Weighted cluster bounds for the periodic Anderson model on the rectangular lattice at n = 2

Spin-½ electrons move on an infinite two-dimensional lattice. Each site i also has a second orbital, labelled i′. The bond vectors, in the lattice basis, are of two types:
  α (chains): (1,0), with t = 1
  β (between chains): (0,1), with t = 0.8
Each site has four bonds.

  H = −Σ_bonds t T_ij + Σ_sites [U₂ d_i′ + ε′ n_i′ − v T_ii′],

with T_ij = Σ_σ (c†_iσ c_jσ + h.c.), n_i = n_i↑ + n_i↓ and d_i = n_i↑ n_i↓. Here U₂ = 6, ε′ = −1.5 and v = 0.5. There are n = 2 electrons per site, and e is the ground-state energy per site. How well do clusters of 2 to 4 sites, and stars, bound e from below?

Bounds are rounded outwards (lower ones down, upper ones up), and levels are rounded down unless marked “about”. Unless stated otherwise, gaps and percentages come from the printed numbers.

Single bonds. Sharing each site's terms equally among its bonds writes H as a sum of two-site operators h.
  α, 1 per cell: h = −T_12 − 0.125(T_11′ + T_22′) + 1.5(d_1′ + d_2′) − 0.375(n_1′ + n_2′). With N = 0 to 8 electrons the lowest levels are 0, −0.6875 − 0.0625√29 ≥ −1.0241, −2.0478, −2.4258, −2.7692, −1.8732, −0.8646, 0.4375 − 0.0625√5 ≥ 0.2977 and 1.5.
  β, 1 per cell: h = −0.8 T_12 − 0.125(T_11′ + T_22′) + 1.5(d_1′ + d_2′) − 0.375(n_1′ + n_2′). The levels are 0, −0.5875 − 0.0125√389 ≥ −0.8341, −1.6668, −2.0423, −2.3721, −1.6363, −0.8055, 0.5375 − 0.0125√269 ≥ 0.3324 and 1.5.
The minima add, so e ≥ −2.7692 − 2.3721 = −5.1413.

Stars. Give each site its own terms and half of each of its bonds. Its neighbours then enter through a single orbital 2, with hopping ½√(Σt²).
  Σt² = 2 × 1² + 2 × 0.8², so h = −√0.82 T_12 − 0.5 T_11′ + 6 d_1′ − 1.5 n_1′, with lowest levels 0, −1.7044, −2.7613, −3.3892, −2.5978, −1.5572 and 3 for N = 0 to 6.
So e ≥ −3.3892.

Upper bounds come from trial states. Uncorrelated sites, filled at random so as to minimize just the on-site terms, have energy about −1.8700. A Hartree–Fock state in a doubled cell (local spins up to 0.49 per orbital, hardly any net spin) gives e ≤ −3.0626. Separate strips holding 3/4 of the bonds, in matrix-product states of bond dimension 50, give e ≤ −2.9357. A gap is the distance from a lower bound to −3.0626, relative to the energy −1.8700 + 3.0626 = 1.1926 gained over the uncorrelated sites.

Anderson's clusters. Averaging a ground state over the lattice's symmetries keeps its energy and gives equivalent terms equal means. So if a cluster operator h has the same total coefficient, for each type of term, as one cell of H − μ Σ (n_i + n_i′), then e − 2μ = ⟨h⟩, which is at least the lowest level λ of h over all sectors of particle number and Sᶻ. Each bound has its own best μ, and a cluster's means refer to a mixture of the lowest states of h with the right density. The table gives the lower bound on e when each total is shared equally, and when the shares are optimized. Sites are named by position, so 10 is the site at (1,0).
row | sites | shape | bonds | largest sector | equal weights | optimized | gap | seconds
(a) | 00 01 10 | path | 1α 1β | 400 | −4.1873 | −4.1290 | 89% | 1
(b) | 00 01 10 11 | 4-ring | 2α 2β | 4900 | −3.5788 | −3.5788 | 43% | 2
(c) | 01 10 11 21 | star | 2α 1β | 4900 | −3.8159 | −3.7083 | 54% | 20
No row reaches the star bound.

Number the sites as listed, from 1. Row (a) has bonds α 13, β 12. In its certificate, at μ = 0.04, h is the sum over rows of the coefficient times the average of the operators.
operators | equal share | mean at equal shares (uncertified) | optimized coefficient, rounded
T_ii′, total −0.5:
  T_11′ | 1/3 | 0.16 | −0.5
  T_22′ | 1/3 | 0.81 | 0
  T_33′ | 1/3 | 0.42 | 0
d_i′, total 6:
  d_1′ | 1/3 | 0.002 | 6
  d_2′ | 1/3 | 0.01 | 0
  d_3′ | 1/3 | 0.01 | 0
n_i′, total −1.54:
  n_1′ | 1/3 | 1.00 | −1.54
  n_2′ | 1/3 | 0.93 | 0
  n_3′ | 1/3 | 0.97 | 0
n_i, total −0.04:
  n_1 | 1/3 | 1.00 | −0.04
  n_2 | 1/3 | 1.06 | 0
  n_3 | 1/3 | 1.04 | 0
The terms that leave no choice add −T_13 − 0.8 T_12.
With 0, 1, 2, … electrons the lowest levels are about 0.00, −1.82, −3.29, −4.209, −4.209, −4.209, −4.209, −4.209, −4.209, −4.209, −3.06, −1.68, 2.84. The proved minimum gives e ≥ −4.2090 + 0.04 × 2 = −4.1290. Equal weights let ⟨T_22′⟩ exceed ⟨T_11′⟩ by 0.65, and the optimum brings both to about 0.27.

Reweighting (a) gains 0.0583, or 5.2% of its gap at equal weights. By the unrounded bounds of separate runs, reweighting only T_ii′ gives 77% of that gain, only n_i′ with n_i gives 23% and only d_i′ gives 7%. Reweighting all but T_ii′ gives 41%, all but n_i′ with n_i gives 84% and all but d_i′ gives 78%.

The gap 1.0664 of (a) splits among the terms of H by the difference of their uncertified means:
term | coefficient per site | mean in the bound | in the best trial state | part of the gap
T_ii′ | −0.5 | 0.2749 | 0.3221 | −0.024
T_ij on α bonds | −1 | 1.5445 | 1.0059 | 0.539
T_ij on β bonds | −0.8 | 1.2357 | 0.5659 | 0.536
d_i′ | 6 | 0.0039 | 0.0048 | 0.005
n_i′ | −1.5 | 0.9879 | 0.9812 | 0.010

Result: −3.3892 ≤ e ≤ −3.0626, a gap of 27%. The lower bound comes from the stars, as worked above.